Electron capture from He⁺ (n = 2) into Cl¹⁶⁺ (n = 11)

An electron in ℝ³ has H = −½Δ − 17/r_A − 2/r_B in atomic units, with A and B fixed R apart. In ξ = (r_A+r_B)/R and η = (r_B−r_A)/R, the level 11mσ of ClHe¹⁸⁺ has axial angular momentum m = 0, one node in ξ and 9 nodes in η, and 12nσ has one more in η (the names are those of the united atom). How close do their energies E come for 15 ≤ R ≤ 22?

Bounds are rounded outwards (lower ones down, upper ones up). Percentages and the tables' bounds on the gap come from the printed numbers.

A's n = 11 parabolic state with n₁ = 1, n₂ = 9 has E ≈ −1.194 − 2/R − 264/(17R²) − 110.5/R³, and B's n = 2 state with n₂ = 0 has E ≈ −1/2 − 17/R + 51/(2R²) − 51/(2R³). To order 1/R these uncertified curves meet at 15/(84/121) = 21.6, and with all their terms at 17.9. Their combinations have 9 + 0 = 9 or 10 nodes in η.

With E = −2p²/R², 2r_Ar_B(H−E) is the sum of X = −∂(ξ²−1)∂ + p²(ξ²−1) − 19Rξ on ξ > 1 and Y = −∂(1−η²)∂ + p²(1−η²) − 15Rη on |η| < 1. Both levels use X's second eigenvalue α, with Y's tenth or eleventh β. Those never coincide, so 11mσ and 12nσ can't cross. As α + β grows with p and vanishes at a level, the level is above a trial energy exactly when α + β > 0 there. On Laguerre and Legendre series, X and Y are diagonal plus a sum of squares. Dropping the squares beyond a cut gives exact floors under α and β, and zeroing the coefficients beyond it gives ceilings.
At R = 17.88 and p = 14.9, 11mσ has α ≤ −284.68 and β ≤ 284.46, so α + β ≤ −0.22, and 12nσ has α ≥ −284.7 and β ≥ 285.3, so α + β ≥ 0.6. In Y, 222.0(1−η²) − 268.2η crests at η = −0.60 with the value 303.0, 18.5 above 11mσ's β ≈ 284.5, so the electron has to tunnel from B to A.

At 17.88, cuts at N Laguerre and L Legendre terms give:
N | L | 11mσ | 12nσ | apart by at least | time
3 | 18 | [−2.89, −1.36] | [−2.68, −1.21] | overlap | 20 ms
4 | 20 | [−2.39, −1.38] | [−1.90, −1.28] | overlap | 20 ms
4 | 23 | [−1.427, −1.385] | [−1.425, −1.358] | overlap | 20 ms
5 | 26 | [−1.3956, −1.3899] | [−1.3844, −1.3812] | 0.0055 | 20 ms
5 | 29 | [−1.39108, −1.39081] | [−1.38245, −1.38212] | 0.00836 | 20 ms
6 | 32 | [−1.39085, −1.39084] | [−1.38217, −1.38216] | 0.00867 | 30 ms

From 15 to 22 the two trade places. The last column has each one's probability (uncertified) of being on B's side of the crest in Y's potential.
R | 11mσ | 12nσ | gap ≤ | on B
15 | [−1.549, −1.548] | [−1.455, −1.454] | 0.095 | 0.92, 0.11
17.3 | [−1.416, −1.415] | [−1.397, −1.396] | 0.020 | 0.87, 0.13
17.7 | [−1.398, −1.397] | [−1.388, −1.387] | 0.011 | 0.66, 0.34
17.88 | [−1.390841, −1.390840] | [−1.382161, −1.382160] | 0.00869 | 0.40, 0.60
18.1 | [−1.385, −1.384] | [−1.374, −1.373] | 0.012 | 0.14, 0.86
18.5 | [−1.377, −1.376] | [−1.358, −1.357] | 0.020 | 0.02, 0.97
22 | [−1.34, −1.33] | [−1.23, −1.22] | 0.12 | <0.01, >0.99

A table says nothing between its rows, but the product RE falls as R grows, by the virial theorem. So on a stretch [x, y] the gap is at least (y × 12nσ's floor at y − x × 11mσ's ceiling at x)/y. For instance,
on [20.5, 22], (20.5×1.34 − 22×1.23)/22 ≥ 0.0186;
on [19.53, 20.5], (19.53×1.36 − 20.5×1.278)/20.5 ≥ 0.0176;
on [18.94, 19.53], (18.94×1.369 − 19.53×1.315)/19.53 ≥ 0.0126;
on [17.936, 18.006], (17.936×1.389 − 18.006×1.3777)/18.006 ≥ 0.00590;
on [17.872, 17.936], (17.872×1.3911 − 17.936×1.3803)/17.936 ≥ 0.00583;
on [17.806, 17.872], (17.806×1.3934 − 17.872×1.3825)/17.872 ≥ 0.00575;
on [15.4, 16.35], (15.4×1.522 − 16.35×1.419)/16.35 ≥ 0.0145;
on [15, 15.4], (15×1.548 − 15.4×1.444)/15.4 ≥ 0.0637.
19 stretches prove a gap of at least 0.00500, 38 stretches (1.1 s) prove 0.00800, and 79 stretches (2.4 s) prove 0.00855. So the least gap is in [0.00855, 0.00869], which fixes it to 1.6%; its top end is 1.7% of He⁺'s n = 2 binding energy.

The slopes of the two series differ by 15/R² − 82.1/R³ − 255/R⁴ = 0.0300 at R = 17.9. With that, Landau–Zener theory (no bound) gives even odds of capture in one passage at the radial speed π(0.00869)²/(2 ln 2 × 0.0300) = 0.0057.